Three lower bounds compared for a Hulthén potential with exponential terms

(a) A particle in three dimensions has H = −∇² + V with V = −2/(e^r − 1) − 16e^(−r) + e^(−2r) (ħ²/2m = 1). E₀ is its lowest energy. Bound E₀ by a solvable potential, by a factorization and by Temple's inequality.
(b) As in (a), with V = −2/(e^r − 1) − 16e^(−r) + 4e^(−2r).

Bounds are rounded outwards (lower ones down, upper ones up), and energy variances are rounded up. Gaps, percentages and ratios of misses come from the rounded numbers as printed.

(a) The ground state has no node, so work among s states. On u = rψ, with u(0) = 0, H acts as −u″ + Vu. Put z = 1 − e^(−r) ∈ (0, 1), so that z′ = 1 − z and V = −2/z − 13 + 14z + z².

The Hulthén potential V₀ = −4/z has levels eₙ = −(4 + (n + 1)²)²/(2n + 2)² while (n + 1)² < 4, and a continuum from −4. Since
  z(V − V₀ + 7/3) = 2 − 32z/3 + 14z² + z³ = (z − 1/3)²(95/12 + z) + (27/4)(z − 11/27)² ≥ 0
min–max gives E₀ ≥ −25/4 − 7/3 = −103/12.

For real W(r), integrating ‖u′ + Wu‖² by parts gives H = A†A + U, with A = d/dr + W and U = V + W′ − W² (it is enough to treat u that vanish near r = 0). As A†A ≥ 0, E₀ ≥ inf U, and a number lies under U if the difference can be written with no negative term. With W = a/z + b + kz, U = −(a² + a)/z² + (−2ab + a − 2)/z − 2ak − b² + k − 13 + (−2bk − k + 14)z + (1 − k²)z², and inf U is largest near a = −1.00, b = 1.68 and k = 2.02. For W = −1/z + 17/10 + 2z,
  W′ = 1/z² − 1/z + 2 − 2z and W² = 1/z² − 17/(5z) − 111/100 + 34z/5 + 4z²
  U = 2/(5z) − 989/100 + 26z/5 − 3z²
  z(U + 117/16) = 2/5 − 1031z/400 + 26z²/5 − 3z³ = (z − 7/20)²(759/250 − 3z) + (8/125)(z − 53/80)² ≥ 0
so E₀ ≥ −117/16 > −7.313.

Let E₁ be the bottom of the rest of the spectrum in this sector. The Hulthén potential V₀ = −9/z has levels eₙ = −(9 + (n + 1)²)²/(2n + 2)² while (n + 1)² < 9, and a continuum from −9. Since
  z(V − V₀ − 43/6) = 7 − 121z/6 + 14z² + z³ = (z − 2/3)²(46/3 + z) + (5/27 − z/6) ≥ 0
min–max gives E₁ ≥ −169/16 + 43/6 = −163/48 > −7/2. If E₁ ≥ ρ, then (H − E₀)(H − ρ) ≥ 0, so a state of mean energy η < ρ and variance σ² gives Temple's bounds η − σ²/(ρ − η) ≤ E₀ ≤ η.

For u = (1 + 3z/2)φ with φ = z e^(−2r), (H + 7)u = (3 − 19z + 22z² + 3z³/2)φ. Averaging over the normalized φ², ⟨zⁿ⁺¹⟩/⟨zⁿ⟩ = (n + 3)/(n + 7), so ⟨z⟩ = 3/7, ⟨z²⟩ = 3/14, ⟨z³⟩ = 5/42, ⟨z⁴⟩ = 1/14, ⟨z⁵⟩ = 1/22 and ⟨z⁶⟩ = 1/33. Then
  ‖u‖² = ⟨1 + 3z + 9z²/4⟩ = 1 + 9/7 + 27/56 = 155/56
  (u, (H + 7)u) = ⟨3 − 29z/2 − 13z²/2 + 69z³/2 + 9z⁴/4⟩ = 3 − 87/14 − 39/28 + 115/28 + 9/56 = −19/56
  ‖(H + 7)u‖² = ⟨9 − 114z + 493z² − 827z³ + 427z⁴ + 66z⁵ + 9z⁶/4⟩ = 9 − 342/7 + 1479/14 − 4135/42 + 61/2 + 3 + 3/44 = 119/132
so η = −7 + (−19/56)/(155/56) = −1104/155 and σ² = (119/132)/(155/56) − (19/155)² < 0.311. Thus E₀ ≥ −1104/155 − 0.311/(−7/2 + 1104/155) > −7.209.

So −7.209 ≤ E₀ ≤ −7.122, a gap of 1.2% of the binding energy. Numerically (uncertified) E₀ ≈ −7.1604. On the same scale the lower bounds −8.584, −7.313 and −7.209 miss it by 20%, 2.1% and 0.68%, and the upper by 0.54%. Here Temple's inequality comes 0.1526/0.0486 ≈ 3.1 times closer than the factorization.

(b) Put z = 1 − e^(−r) ∈ (0, 1), so that z′ = 1 − z and V = −2/z − 10 + 8z + 4z².

The Hulthén potential V₀ = −4/z has levels eₙ = −(4 + (n + 1)²)²/(2n + 2)² while (n + 1)² < 4, and a continuum from −4. Since
  z(V − V₀ + 5/4) = 2 − 35z/4 + 8z² + 4z³ = (z − 5/12)²(34/3 + 4z) + 7/216 ≥ 0
min–max gives E₀ ≥ −25/4 − 5/4 = −15/2.

With W = a/z + b + kz, U = −(a² + a)/z² + (−2ab + a − 2)/z − 2ak − b² + k − 10 + (−2bk − k + 8)z + (4 − k²)z², and inf U is largest near a = −1.00, b = 1.50 and k = 2.00. For W = −1/z + 3/2 + 2z,
  W′ = 1/z² − 1/z + 2 − 2z and W² = 1/z² − 3/z − 7/4 + 6z + 4z²
  U = −25/4
so E₀ ≥ −25/4 = −6.25.

The Hulthén potential V₀ = −7/z has levels eₙ = −(7 + (n + 1)²)²/(2n + 2)² while (n + 1)² < 7, and a continuum from −7. Since
  z(V − V₀ − 114/25) = 5 − 364z/25 + 8z² + 4z³ = 4z(z − 3/5)² + (64/5)(z − 5/8)² ≥ 0
min–max gives E₁ ≥ −121/16 + 114/25 = −1201/400 > −16/5.

For u = (1 + 5z/3)φ with φ = z e^(−2r), (H + 6)u = (−1/(3z) + 7 − 76z/3 + 52z²/3 + 20z³/3)φ. Averaging over the normalized φ², ⟨zⁿ⁺¹⟩/⟨zⁿ⟩ = (n + 3)/(n + 7), so ⟨1/z²⟩ = 15, ⟨1/z⟩ = 3, ⟨z⟩ = 3/7, ⟨z²⟩ = 3/14, ⟨z³⟩ = 5/42, ⟨z⁴⟩ = 1/14, ⟨z⁵⟩ = 1/22 and ⟨z⁶⟩ = 1/33. Then
  ‖u‖² = ⟨1 + 10z/3 + 25z²/9⟩ = 1 + 10/7 + 25/42 = 127/42
  (u, (H + 6)u) = ⟨−1/(3z) + 58/9 − 41z/3 − 224z²/9 + 320z³/9 + 100z⁴/9⟩ = −1 + 58/9 − 41/7 − 16/3 + 800/189 + 50/63 = −136/189
  ‖(H + 6)u‖² = ⟨1/(9z²) − 14/(3z) + 593/9 − 3296z/9 + 880z² − 7064z³/9 − 112z⁴/3 + 2080z⁵/9 + 400z⁶/9⟩ = 5/3 − 14 + 593/9 − 3296/21 + 1320/7 − 17660/189 − 8/3 + 1040/99 + 400/297 = 58/63
so η = −6 + (−136/189)/(127/42) = −7130/1143 and σ² = (58/63)/(127/42) − (272/1143)² < 0.248. Thus E₀ ≥ −7130/1143 − 0.248/(−16/5 + 7130/1143) > −6.3197.

So −6.2500 ≤ E₀ ≤ −6.2379, a gap of 0.19% of the binding energy. Numerically (uncertified) E₀ ≈ −6.25000. On the same scale the lower bounds −7.5000, −6.2500 and −6.3197 miss it by 20%, under 0.0001% and 1.1%, and the upper by 0.19%.